Temple and Schur bounds for Cu₃Ni₂ as a ring of 5

Sites 1, 3 are Ni²⁺ (s = 1); sites 2, 4, 5 are Cu²⁺ (s = 1/2). H = Σ J Sᵢ·Sⱼ over 5 bonds (model values, cm⁻¹):
J = 45 on 2–3
J = 40 on 1–2, 1–5
J = 35 on 3–4
J = 30 on 4–5
Bound E(S), the lowest energy of total spin S, and find the ground state's spin.

Bounds are rounded outwards (lower ones down, upper ones up), and the squared elements w and the terms of Schur's sum are rounded up. Errors and differences come from the printed numbers.

With S(…) summing spins, H is H₀ = 40 S₁·S₅ + 35 S₃·S₄ + 40 S(1,3,4,5)·S₂ plus V = 5 S₂·S₃ − 40 S₂·S₄ − 40 S₂·S₅ + 30 S₄·S₅. If S(1,5), S(3,4) and S(1,3,4,5) have spins a, b and c, H₀ has Kambe's levels ε = 20 a(a+1) + 17.5 b(b+1) − 20 c(c+1) + 20 S(S+1) − 118.125. Piece by piece,
  5 S₂·S₃ ≥ −5×(1/2)×(1 + 1) = −5
  −40 S₂·S₄ ≥ −40×(1/2)×(1/2) = −10
  −40 S₂·S₅ ≥ −40×(1/2)×(1/2) = −10
  30 S₄·S₅ ≥ −30×(1/2)×(1/2 + 1) = −22.5
So V ≥ −5 − 10 − 10 − 22.5 = −47.5.

By Weyl, a sector's nth level is at least its nth ε − 47.5; ρ is this bound for n = 2. Its first Kambe state has ⟨H⟩ = η ≥ E, where each bond of V adds J × projection factors × the dot product of the groups it joins. V's squared elements w to other states follow from 6j symbols, and only nonzero ones are listed. Temple gives E ≥ η − Σw/(ρ − η) if η < ρ. The Schur complement gives E ≥ L if L < ρ and Σ w/(ε − 47.5 − L) ≤ η − L.

S = 1/2, 6 multiplets: (a, b, c) = (1/2, 1/2, 1) at ε = −115, (1/2, 1/2, 0) at −75, (1/2, 3/2, 1) at −62.5, (3/2, 1/2, 1) at −55, …
  η = −115 + 5×(2/3)×(−1) − 40×(−1/6)×(−1) − 40×(−1/6)×(−1) + 30×(−1/3)×(−1/3)×(1/4) = −785/6, between −130.834 and −130.833, and ρ = −122.5.
  To (1/2, 1/2, 0) at −75: w = (4×5 + 40 − 40)²×1/48 < 8.334
  To (1/2, 3/2, 1) at −62.5: w = (3×5 + 3×40 − 2×30)²×1/162 < 34.73
  To (3/2, 1/2, 1) at −55: w = (−3×40 + 2×30)²×1/162 < 22.23
  To (3/2, 3/2, 1) at −2.5: w = 30²×10/81 < 111.2
  Temple: E ≥ −130.834 − 176.494/8.333 ≥ −152.02.
  Schur: L = −134.9 works, as 8.334/12.4 + 34.73/24.9 + 22.23/32.4 + 111.2/84.9 ≤ 0.673 + 1.395 + 0.687 + 1.31 = 4.065 ≤ 4.066.

S = 3/2, 7 multiplets: (a, b, c) = (1/2, 3/2, 2) at ε = −82.5, (3/2, 1/2, 2) at −75, (1/2, 1/2, 1) at −55, (3/2, 3/2, 2) at −22.5, …
  η = −82.5 + 5×(1/2)×(−3/2) − 40×(1/4)×(−3/2) − 40×(−1/12)×(−3/2) + 30×(1/3)×(−1/3)×(3/4) = −78.75, and ρ = −122.5.
  To (3/2, 1/2, 2) at −75: w = 30²×1/9 = 100
  To (1/2, 1/2, 1) at −55: w = (5 + 40)²×5/24 < 421.9
  To (3/2, 3/2, 2) at −22.5: w = (−3×40 − 4×30)²×1/144 = 400
  To (1/2, 3/2, 1) at −2.5: w = (2×5 − 40 − 40)²×5/192 < 127.7
  To (3/2, 3/2, 1) at 57.5: w = 40²×1/48 < 33.34
  Temple fails, as η ≥ ρ.
  Schur: L = −127.02 works, as 100/4.52 + 421.9/24.52 + 400/57.02 + 127.7/77.02 + 33.34/137.02 ≤ 22.124 + 17.207 + 7.016 + 1.659 + 0.244 = 48.25 ≤ 48.27.

S = 5/2, 4 multiplets: (a, b, c) = (3/2, 3/2, 3) at ε = −42.5, (1/2, 3/2, 2) at 17.5, (3/2, 1/2, 2) at 25, (3/2, 3/2, 2) at 77.5.
  η = −42.5 + 5×(1/3)×(−2) − 40×(1/6)×(−2) − 40×(1/6)×(−2) + 30×(1/3)×(1/3)×(9/4) = −35/3, between −11.667 and −11.666, and ρ = −30.
  To (1/2, 3/2, 2) at 17.5: w = 40²×7/36 < 311.2
  To (3/2, 1/2, 2) at 25: w = (5 + 40)²×7/36 = 393.75
  To (3/2, 3/2, 2) at 77.5: w = (2×5 − 40 + 40)²×7/144 < 4.862
  Temple fails, as η ≥ ρ.
  Schur: L = −46.68 works, as 311.2/16.68 + 393.75/24.18 + 4.862/76.68 ≤ 18.658 + 16.285 + 0.064 = 35.007 ≤ 35.013.

Diagonalization certifies −132.1038 ≤ E(1/2) ≤ −132.1037. Errors from that upper end, relative to η − E ≈ −130.833 + 132.1037 = 1.2707, with Schur and Ritz keeping the lowest Kambe states exactly:
  Weyl: ≥ −162.5 (2392%)
  Temple: ≥ −152.02 (1567%)
  1 state: ≥ −134.9 (220%), ≤ −130.833 (100%)
  2 states: ≥ −134.31 (174%), ≤ −130.98 (88%)
  3 states: ≥ −133.55 (114%), ≤ −131.28 (65%)
  5 states: ≥ −132.1053 (0.13%), ≤ −132.0986 (0.40%)
Second-order perturbation theory, −130.833 − 8.334/40 − 34.73/52.5 − 22.23/60 − 111.2/112.5 ≈ −133.06, is too low by 75% of η − E.

For other spins Weyl gives E(7/2) ≥ 50 from (3/2, 3/2, 3). So S = 1/2 is lowest, by between −127.02 + 132.1037 = 5.0837 and −78.75 + 132.1038 = 53.3538 cm⁻¹.